Ground-state bootstrap of coupled anharmonic modes

On the whole of ℝ³, with ħ = 1, H = ½(p_x² + p_y² + p_z²) + V and
  V = 0.1x⁴ + 0.5y² + 0.1y⁴ + 0.5z⁴ − 0.1xy²z − 2xz + 0.25y²z².
Bound the ground energy E₀ on both sides.

Bounds, including derived ones, are rounded outwards (lower ones down, upper ones up). Widths, growth factors and percentages come from the printed numbers.

The ground state is invariant under y → −y and (x, z) → (−x, −z). The partial derivatives of V are
  V_x = 0.4x³ − 0.1y²z − 2z
  V_y = −0.2xyz + 0.4y³ + 0.5yz² + y
  V_z = −0.1xy² + 0.5y²z + 2z³ − 2x
Stationarity, ⟨[H, O]⟩ = 0, gives
  O = xp_x: ⟨p_x²⟩ = 0.4⟨x⁴⟩ − 0.1⟨xy²z⟩ − 2⟨xz⟩
  O = yp_y: ⟨p_y²⟩ = −0.2⟨xy²z⟩ + 0.4⟨y⁴⟩ + 0.5⟨y²z²⟩ + ⟨y²⟩
  O = zp_z: ⟨p_z²⟩ = −0.1⟨xy²z⟩ + 0.5⟨y²z²⟩ + 2⟨z⁴⟩ − 2⟨xz⟩
  O = xp_z − zp_x: −0.4⟨x³z⟩ − 0.1⟨x²y²⟩ + 0.5⟨xy²z⟩ + 2⟨xz³⟩ + 0.1⟨y²z²⟩ − 2⟨x²⟩ + 2⟨z²⟩ = 0
So E₀ = ⟨ε⟩, with ε = 0.3x⁴ − 0.3xy²z + 0.3y⁴ + 0.75y²z² + 1.5z⁴ − 4xz + y².

Every state has ⟨O†O⟩ ≥ 0, and the ground state also has ⟨O†[H, O]⟩ ≥ 0, as O cannot lower its energy. For O = ∂_x + W, with a polynomial W, these are ⟨P⟩ ≥ 0 and ⟨N⟩ ≥ 0, where
  P = xV_x + W² − W_x, N = ½V_xx − 2WV_x + 0.5|∇W|², and likewise in the other variables.

From below:
  O = ∂_x + 0.7x − 0.9z: P₁ = 0.4x⁴ − 0.1xy²z + 0.49x² − 3.26xz + 0.81z² − 0.7
  O = ∂_y + 1.2y: P₂ = −0.2xy²z + 0.4y⁴ + 0.5y²z² + 2.44y² − 1.2
  O = ∂_z − 0.9x + 1.5z: P₃ = −0.1xy²z + 0.5y²z² + 2z⁴ + 0.81x² − 4.7xz + 2.25z² − 1.5
  ε − 0.5P₁ − 0.5P₂ − 0.5P₃ = 0.1x⁴ − 0.1xy²z + 0.1y⁴ + 0.25y²z² + 0.5z⁴ − 0.65x² − 0.02xz − 0.22y² − 1.53z² + 1.7
This equals −0.64 + Σ vᵀGv, where the positive pivots of G's Gaussian elimination show that it is a sum of squares:
  v = (z², y², x², 1), G = [0.5, 0.0845, 0, −0.7735; 0.0845, 0.1, −0.017, −0.11; 0, −0.017, 0.1, −0.3288; −0.7735, −0.11, −0.3288, 2.34], pivots ≈ 0.50, 0.086, 0.097, 0.047
  v = (z, x), G = [0.017, −0.01; −0.01, 0.0076], pivots ≈ 0.017, 0.0017
  v = (yz, xy), G = [0.081, −0.05; −0.05, 0.034], pivots ≈ 0.081, 0.0031
Hence E₀ ≥ −0.64.

From above:
  O = ∂_x + 1.01x − 0.302z: N₄ = −0.808x⁴ + 0.2416x³z + 0.202xy²z − 0.0604y²z² + 0.6x² + 4.04xz − 1.208z² + 0.555652
  O = ∂_y + 1.32y: N₅ = 0.528xy²z − 1.056y⁴ − 1.32y²z² − 0.1xz − 2.04y² + 0.25z² + 1.3712
  O = ∂_z − 0.302x + 1.62z: N₆ = −0.0604x²y² + 0.626xy²z + 1.208xz³ − 1.62y²z² − 6.48z⁴ − 1.208x² + 6.48xz + 0.25y² + 3z² + 1.357802
  −ε − 0.47N₄ − 0.41N₅ − 0.33N₆ = 0.07976x⁴ − 0.113552x³z + 0.019932x²y² − 0.218xy²z − 0.39864xz³ + 0.13296y⁴ + 0.354188y²z² + 0.6384z⁴ + 0.11664x² + 0.0038xz − 0.2461y² − 0.52474z² − 1.2714231
This equals −1.6 + vᵀGv:
  v = (z², y², xz, x², 1), G = [0.6384, 0.177094, −0.19932, −0.12, −0.26237; 0.177094, 0.13296, −0.109, 0.009966, −0.12305; −0.19932, −0.109, 0.24, −0.056776, 0.0019; −0.12, 0.009966, −0.056776, 0.07976, 0.05832; −0.26237, −0.12305, 0.0019, 0.05832, 0.3285769], pivots ≈ 0.64, 0.084, 0.14, 0.0040, 0.029
Hence E₀ ≤ 1.6.

Give weight 1 to x, y and z and weight 2 to each momentum. Both conditions, for all O up to a total weight, and stationarity, for products of two such O, form a semidefinite program in the moments. Its least and greatest ⟨H⟩ bound E₀, and its duals are checked exactly. The width between the bounds is relative to the zero-point energy, E₀ − min V ≈ 2.85.

constraints | free moments | lower | upper | width | seconds
⟨V⟩ with position moments only | 13 | −2.2361 | none | — | 0.02
weight 2, without ⟨O†[H, O]⟩ ≥ 0 | 12 | −0.58 | none | — | 0.03
weight 2 (13 operators) | 12 | −0.58 | 1.27 | 0.65 | 0.04
weight 3 (32 operators) | 32 | 0.522 | 1.02 | 0.17 | 0.1
weight 4 (71 operators) | 65 | 0.6077 | 0.681 | 0.026 | 0.7
weight 5 (140 operators) | 129 | 0.61138 | 0.637 | 0.0090 | 6
weight 6 (259 operators) | 225 | 0.6115657 | 0.61192 | 1.2×10⁻⁴ | 120

Trial states give E₀ ≤ 0.72 (Hartree product) and E₀ ≤ 0.6115710 (24 oscillator states a variable). The bootstrap's upper bound passes the first at weight 4.

With constraints left out at weight 4, each bound's distance from the opposite end of the best interval, [0.6115657, 0.6115710], grows by the factor in brackets:

restriction | lower | upper
no product of two momenta | 0.587 (×6.3) | 0.75 (×2.0)
no O above weight 2 mixes variables | 0.49 (×31) | 0.87 (×3.7)
⟨O†O⟩ only without momenta | 0.30 (×80) | 0.77 (×2.3)
no O of weight 4 acts on x | 0.542 (×18) | 0.92 (×4.4)

The same constraints bound other means. The further columns are uncertified.

mean of | certified at weight 4 | a loose optimum at weight 2, without ⟨O†[H, O]⟩ ≥ 0 | Hartree product state
x² | [2.12, 2.58] | 3.30 | 2.65
y² | [0.3847, 0.3871] | 0.41 | 0.38
z² | [0.95, 1.12] | 1.50 | 1.14
x²y² | [0.81, 1.00] | 1.36 | 1.01
y²z² | [0.356, 0.416] | 0.61 | 0.44
xz | [1.19, 1.48] | 1.96 | 1.49
x⁴ | [7.5, 9.6] | 10.91 | 9.78
p_x² | [0.60, 0.81] | 0.34 | 0.87

The variance of z is at least 0.95, so the dipole sum rule makes its polarizability at least 4 × 0.95² ≥ 3.610. A Gaussian with variances 0.28, 0.38 and 0.19, centred at (1.5, 0, 0.98), gives E₀ ≤ 0.751, above the best upper bound by 4.9% of the zero-point energy. The harmonic approximation min V + ½Σω, with min V ≈ −2.236 and ω ≈ 1.14, 1.82, 3.11, gives 0.799, which is provably too high.